From DQG towards DQG+T1+T2, one inequality at a time: triplet RuH⁺ at 2.6 Å, (8e, 7o)

The bond is stretched from 1.54 to 2.6 Å. H is the Coulomb Hamiltonian of 8 electrons in the 7 natural orbitals of a ³B₁ CASSCF/def2-SVP (core potential on Ru) solution, with 4 inner orbitals (2 a₁, 1 b₁, 1 b₂) kept full. This finite model is defined by its integrals in double precision, and its lower bounds say nothing about the continuum.

Orbitals (C2v labels; main atomic weights):
1 (b₁): Ru 4dπ
2 (a₁): Ru 4d
3 (a₁): σ; Ru 4d 52%, H 1s 46%
4 (b₂): Ru 4dπ
5 (a₂): Ru 4dδ
6 (a₁): σ*; H 1s 51%, Ru 4d 48%
7 (a₁): Ru 5sσ

The determinant Φ with occupations |2221100⟩ and unpaired spins up lies at −94.2014 hartree. E is H's lowest triplet eigenvalue, in millihartree (mEh) from there, and −E will be called the correlation energy. Starting from the DQG lower bound, how much does each short violated inequality of type T1 or T2 buy?

Energy bounds are rounded outwards (lower ones down, upper ones up). The gaps and percentages that follow come from the printed numbers.

⟨H⟩ is linear in the one- and two-electron density matrices (the moments), so its minimum under conditions that every state obeys is a lower bound, here certified in interval arithmetic. The minimizing moments are called the optimum. With annihilators a, occupations n = a†a and their total N, ⟨B†B⟩ ≥ 0 for any linear combination B of monomials aa (D), a†a† (Q) or a†a (G). For aaa (T1) or a†aa (T2), the three-electron terms cancel in ⟨B†B + BB†⟩ ≥ 0. With S_z = S = 1, the sum rules are ⟨X(N↑ − 5)⟩ = ⟨X(N↓ − 3)⟩ = ⟨XS₊⟩ = 0 for X = 1 or a†a.

Full CI (149 ³B₁ functions) gives a state Ψ with the leading weights |2221100⟩ 0.467, |2211110⟩ 0.252, |2201120⟩ 0.235, |1122200⟩ 0.014, |1112210⟩ 0.0076, |1102220⟩ 0.0067 and occupations 1.961, 1.959, 1.243, 1.031, 1.028, 0.759, 0.019. With such a weight, Φ may lie well above the Hartree–Fock determinant, which would make relative gaps look smaller. Another triplet lies only about 3.1 mEh higher, so an optimum may resemble a mixture of states more than Ψ. Ψ proves E ≤ −167.046 and is numerically exact, so a lower bound's gap to that is its own slack. DQG gives E ≥ −180.28, a gap of 7.9% of the correlation energy, and DQG+T1+T2 gives E ≥ −167.937 (0.53%, in 3.5 s). Each step below finds a few monomials that expose a violation in the last optimum, imposes the condition on all their combinations (a small block of its matrix), and minimizes again. Progress is given as a share of the way from DQG to DQG+T1+T2. Moments are uncertified, and those of the DQG optimum include the occupations 1.655, 1.580, 1.308, 1.301, 1.266, 0.851, 0.039.

Step 1. The optimum violates T1 on orbitals 2 [Ru 4d], 4 [Ru 4dπ] and 5 [Ru 4dδ]. For B = a₅↓a₄↓a₂↓ (braces are anticommutators), {B†, B} = n₂↓n₄↓n₅↓ + (1−n₂↓)(1−n₄↓)(1−n₅↓) = 1 − n₂↓ − n₄↓ − n₅↓ + n₂↓n₄↓ + n₂↓n₅↓ + n₄↓n₅↓ has the mean 0.008 in Ψ, but −0.017 in that optimum. Then E ≥ −180.25, up by 0.03, and 0.2% of the way.

Step 2. The optimum violates T1 on orbitals 1 [Ru 4dπ], 2 [Ru 4d], 3 [σ], 4 [Ru 4dπ] and 5 [Ru 4dδ]. Take B₁ = a₃↓a₂↓a₁↓ and B₂ = a₅↓a₄↓a₂↓.
rounded mean of | Ψ | after step 1
{B₁†, B₁} = n₁↓n₂↓n₃↓ + (1−n₁↓)(1−n₂↓)(1−n₃↓) = 1 − n₁↓ − n₂↓ − n₃↓ + n₁↓n₂↓ + n₁↓n₃↓ + n₂↓n₃↓ | 0.539 | 0.351
{B₂†, B₂} = n₂↓n₄↓n₅↓ + (1−n₂↓)(1−n₄↓)(1−n₅↓) | 0.008 | 0.000
{B₁†, B₂} = −[n₂↓ + (1−n₂↓)]a†₁↓a†₃↓a₅↓a₄↓ = −a†₁↓a†₃↓a₅↓a₄↓ | 0.015 | 0.094
In the last column B₂ has a mean square of about zero, which by Cauchy–Schwarz leaves no room for such a cross term. For B = B₁ − 3B₂, ⟨B†B + BB†⟩ = 0.351 + 9×0.000 − 6×0.094 = −0.213, against 0.521 in Ψ. Then E ≥ −180.17, up by 0.08, and 0.9% of the way.

Step 3. The optimum violates T1 on orbitals 1 [Ru 4dπ], 2 [Ru 4d], 4 [Ru 4dπ] and 5 [Ru 4dδ]. Take B₁ = a₅↑a₄↓a₁↓ and B₂ = a₅↓a₅↑a₂↓.
rounded mean of | Ψ | after step 2
{B₁†, B₁} = n₁↓n₄↓n₅↑ + (1−n₁↓)(1−n₄↓)(1−n₅↑) = 1 − n₁↓ − n₄↓ − n₅↑ + n₁↓n₄↓ + n₁↓n₅↑ + n₄↓n₅↑ | 0.065 | 0.158
{B₂†, B₂} = n₂↓n₅↑n₅↓ + (1−n₂↓)(1−n₅↑)(1−n₅↓) | 0.004 | 0.003
{B₁†, B₂} = −[n₅↑ + (1−n₅↑)]a†₁↓a†₄↓a₅↓a₂↓ = −a†₁↓a†₄↓a₅↓a₂↓ | −0.001 | 0.065
In the last column the cross term's size exceeds the Cauchy–Schwarz limit √(0.158×0.003) = 0.022. For B = B₁ − 2B₂, ⟨B†B + BB†⟩ = 0.158 + 4×0.003 − 4×0.065 = −0.090, against 0.085 in Ψ. Then E ≥ −180.07, up by 0.10, and 1.7% of the way.

Step 4. The optimum violates T1 on orbitals 1 [Ru 4dπ], 2 [Ru 4d], 3 [σ], 4 [Ru 4dπ] and 5 [Ru 4dδ]. Take B₁ = a₅↓a₃↓a₁↓, B₂ = a₄↓a₃↓a₂↓ and B₃ = a₅↓a₂↓a₁↓.
rounded mean of | Ψ | after step 3
{B₁†, B₁} = n₁↓n₃↓n₅↓ + (1−n₁↓)(1−n₃↓)(1−n₅↓) = 1 − n₁↓ − n₃↓ − n₅↓ + n₁↓n₃↓ + n₁↓n₅↓ + n₃↓n₅↓ | 0.002 | 0.102
{B₂†, B₂} = n₂↓n₃↓n₄↓ + (1−n₂↓)(1−n₃↓)(1−n₄↓) | 0.004 | 0.079
{B₃†, B₃} = n₁↓n₂↓n₅↓ + (1−n₁↓)(1−n₂↓)(1−n₅↓) | 0.064 | 0.053
{B₁†, B₂} = [n₃↓ + (1−n₃↓)]a†₁↓a†₅↓a₄↓a₂↓ = a†₁↓a†₅↓a₄↓a₂↓ | 0.001 | −0.085
{B₁†, B₃} = [n₁↓n₅↓ − (1−n₁↓)(1−n₅↓)]a†₃↓a₂↓ = −(1 − n₁↓ − n₅↓)a†₃↓a₂↓ | 0.002 | −0.080
{B₂†, B₃} = −[n₂↓ + (1−n₂↓)]a†₃↓a†₄↓a₅↓a₁↓ = −a†₃↓a†₄↓a₅↓a₁↓ | 0.007 | −0.003
For B = B₁ + B₂ + B₃, the last column gives ⟨B†B + BB†⟩ = 0.102 + 0.079 + 0.053 − 2×0.085 − 2×0.080 − 2×0.003 = −0.102, against 0.090 in Ψ. Then E ≥ −179.95, up by 0.12, and 2.7% of the way.

Step 5. The optimum violates T1 on orbitals 1 [Ru 4dπ], 2 [Ru 4d], 4 [Ru 4dπ], 5 [Ru 4dδ] and 6 [σ*]. Take B₁ = a₆↓a₄↓a₂↓, B₂ = a₆↓a₅↓a₁↓ and B₃ = a₅↓a₂↓a₁↓.
rounded mean of | Ψ | after step 4
{B₁†, B₁} = n₂↓n₄↓n₆↓ + (1−n₂↓)(1−n₄↓)(1−n₆↓) = 1 − n₂↓ − n₄↓ − n₆↓ + n₂↓n₄↓ + n₂↓n₆↓ + n₄↓n₆↓ | 0.003 | 0.111
{B₂†, B₂} = n₁↓n₅↓n₆↓ + (1−n₁↓)(1−n₅↓)(1−n₆↓) | 0.004 | 0.068
{B₃†, B₃} = n₁↓n₂↓n₅↓ + (1−n₁↓)(1−n₂↓)(1−n₅↓) | 0.064 | 0.066
{B₁†, B₂} = [n₆↓ + (1−n₆↓)]a†₂↓a†₄↓a₅↓a₁↓ = a†₂↓a†₄↓a₅↓a₁↓ | 0.001 | −0.068
{B₁†, B₃} = −[n₂↓ + (1−n₂↓)]a†₄↓a†₆↓a₅↓a₁↓ = −a†₄↓a†₆↓a₅↓a₁↓ | −0.001 | −0.054
{B₂†, B₃} = −[n₁↓n₅↓ − (1−n₁↓)(1−n₅↓)]a†₆↓a₂↓ = (1 − n₁↓ − n₅↓)a†₆↓a₂↓ | −0.002 | −0.053
For B = B₁ + B₂ + B₃, the last column gives ⟨B†B + BB†⟩ = 0.111 + 0.068 + 0.066 − 2×0.068 − 2×0.054 − 2×0.053 = −0.105, against 0.067 in Ψ. Then E ≥ −179.77, up by 0.18, and 4.1% of the way.

Step 6. The optimum violates T1 on orbitals 1 [Ru 4dπ], 2 [Ru 4d], 3 [σ], 4 [Ru 4dπ], 5 [Ru 4dδ] and 6 [σ*]. Take B₁ = a₅↓a₃↓a₂↓, B₂ = a₄↓a₃↓a₁↓ and B₃ = a₆↓a₄↓a₁↓, with {B₁†, B₃} = 0.
rounded mean of | Ψ | after step 5
{B₁†, B₁} = n₂↓n₃↓n₅↓ + (1−n₂↓)(1−n₃↓)(1−n₅↓) = 1 − n₂↓ − n₃↓ − n₅↓ + n₂↓n₃↓ + n₂↓n₅↓ + n₃↓n₅↓ | 0.002 | 0.059
{B₂†, B₂} = n₁↓n₃↓n₄↓ + (1−n₁↓)(1−n₃↓)(1−n₄↓) | 0.002 | 0.058
{B₃†, B₃} = n₁↓n₄↓n₆↓ + (1−n₁↓)(1−n₄↓)(1−n₆↓) | 0.003 | 0.055
{B₁†, B₂} = [n₃↓ + (1−n₃↓)]a†₂↓a†₅↓a₄↓a₁↓ = a†₂↓a†₅↓a₄↓a₁↓ | 0.001 | −0.068
{B₂†, B₃} = −[n₁↓n₄↓ − (1−n₁↓)(1−n₄↓)]a†₃↓a₆↓ = (1 − n₁↓ − n₄↓)a†₃↓a₆↓ | 0.001 | −0.062
For B = B₁ + B₂ + B₃, the last column gives ⟨B†B + BB†⟩ = 0.059 + 0.058 + 0.055 − 2×0.068 − 2×0.062 = −0.088, against 0.011 in Ψ. Then E ≥ −179.43, up by 0.34, and 6.9% of the way.

Step 7. The optimum violates T1 on orbitals 1 [Ru 4dπ], 2 [Ru 4d], 4 [Ru 4dπ], 5 [Ru 4dδ] and 6 [σ*]. Take B₁ = a₆↓a₂↓a₁↓ and B₂ = a₅↓a₄↓a₂↓.
rounded mean of | Ψ | after step 6
{B₁†, B₁} = n₁↓n₂↓n₆↓ + (1−n₁↓)(1−n₂↓)(1−n₆↓) = 1 − n₁↓ − n₂↓ − n₆↓ + n₁↓n₂↓ + n₁↓n₆↓ + n₂↓n₆↓ | 0.315 | 0.255
{B₂†, B₂} = n₂↓n₄↓n₅↓ + (1−n₂↓)(1−n₄↓)(1−n₅↓) | 0.008 | 0.004
{B₁†, B₂} = −[n₂↓ + (1−n₂↓)]a†₁↓a†₆↓a₅↓a₄↓ = −a†₁↓a†₆↓a₅↓a₄↓ | 0.005 | −0.080
In the last column the cross term's size exceeds the Cauchy–Schwarz limit √(0.255×0.004) = 0.032. For B = B₁ + 3B₂, ⟨B†B + BB†⟩ = 0.255 + 9×0.004 − 6×0.080 = −0.189, against 0.417 in Ψ. Then E ≥ −179.37, up by 0.06, and 7.4% of the way.

Step 8. The optimum violates T1 on orbitals 1 [Ru 4dπ], 2 [Ru 4d], 3 [σ], 5 [Ru 4dδ] and 6 [σ*]. Take B₁ = a₅↓a₃↓a₁↓, B₂ = a₅↓a₂↓a₁↓ and B₃ = a₆↓a₅↓a₁↓.
rounded mean of | Ψ | after step 7
{B₁†, B₁} = n₁↓n₃↓n₅↓ + (1−n₁↓)(1−n₃↓)(1−n₅↓) = 1 − n₁↓ − n₃↓ − n₅↓ + n₁↓n₃↓ + n₁↓n₅↓ + n₃↓n₅↓ | 0.002 | 0.119
{B₂†, B₂} = n₁↓n₂↓n₅↓ + (1−n₁↓)(1−n₂↓)(1−n₅↓) | 0.064 | 0.078
{B₃†, B₃} = n₁↓n₅↓n₆↓ + (1−n₁↓)(1−n₅↓)(1−n₆↓) | 0.004 | 0.075
{B₁†, B₂} = [n₁↓n₅↓ − (1−n₁↓)(1−n₅↓)]a†₃↓a₂↓ = −(1 − n₁↓ − n₅↓)a†₃↓a₂↓ | 0.002 | −0.078
{B₁†, B₃} = −[n₁↓n₅↓ − (1−n₁↓)(1−n₅↓)]a†₃↓a₆↓ = (1 − n₁↓ − n₅↓)a†₃↓a₆↓ | 0.001 | −0.074
{B₂†, B₃} = −[n₁↓n₅↓ − (1−n₁↓)(1−n₅↓)]a†₂↓a₆↓ = (1 − n₁↓ − n₅↓)a†₂↓a₆↓ | −0.002 | −0.033
For B = B₁ + B₂ + B₃, the last column gives ⟨B†B + BB†⟩ = 0.119 + 0.078 + 0.075 − 2×0.078 − 2×0.074 − 2×0.033 = −0.098, against 0.072 in Ψ. Then E ≥ −179.24, up by 0.13, and 8.4% of the way.

Some later steps, taken in the same way:
step | type | the block's lowest eigenvalue | E ≥ | of the way | gap over −E
10 | T1 | −0.015 | −178.59 | 14% | 6.9%
15 | T1 | −0.038 | −177.89 | 19% | 6.5%
20 | T1 | −0.029 | −177.08 | 26% | 6.0%
30 | T1 | −0.0049 | −176.51 | 31% | 5.7%
40 | T1 | −0.0022 | −176.31 | 32% | 5.5%

At step 10, withdrawing the block of step 1, 2, 3, 4, 5, 6, 7 or 8 would cost under 0.01, under 0.01, under 0.01, 0.23, 0.27, 0.62, under 0.01 or 0.11 mEh. After step 40, the whole matrices still have an eigenvalue of −0.046 in T1 and −0.080 in T2.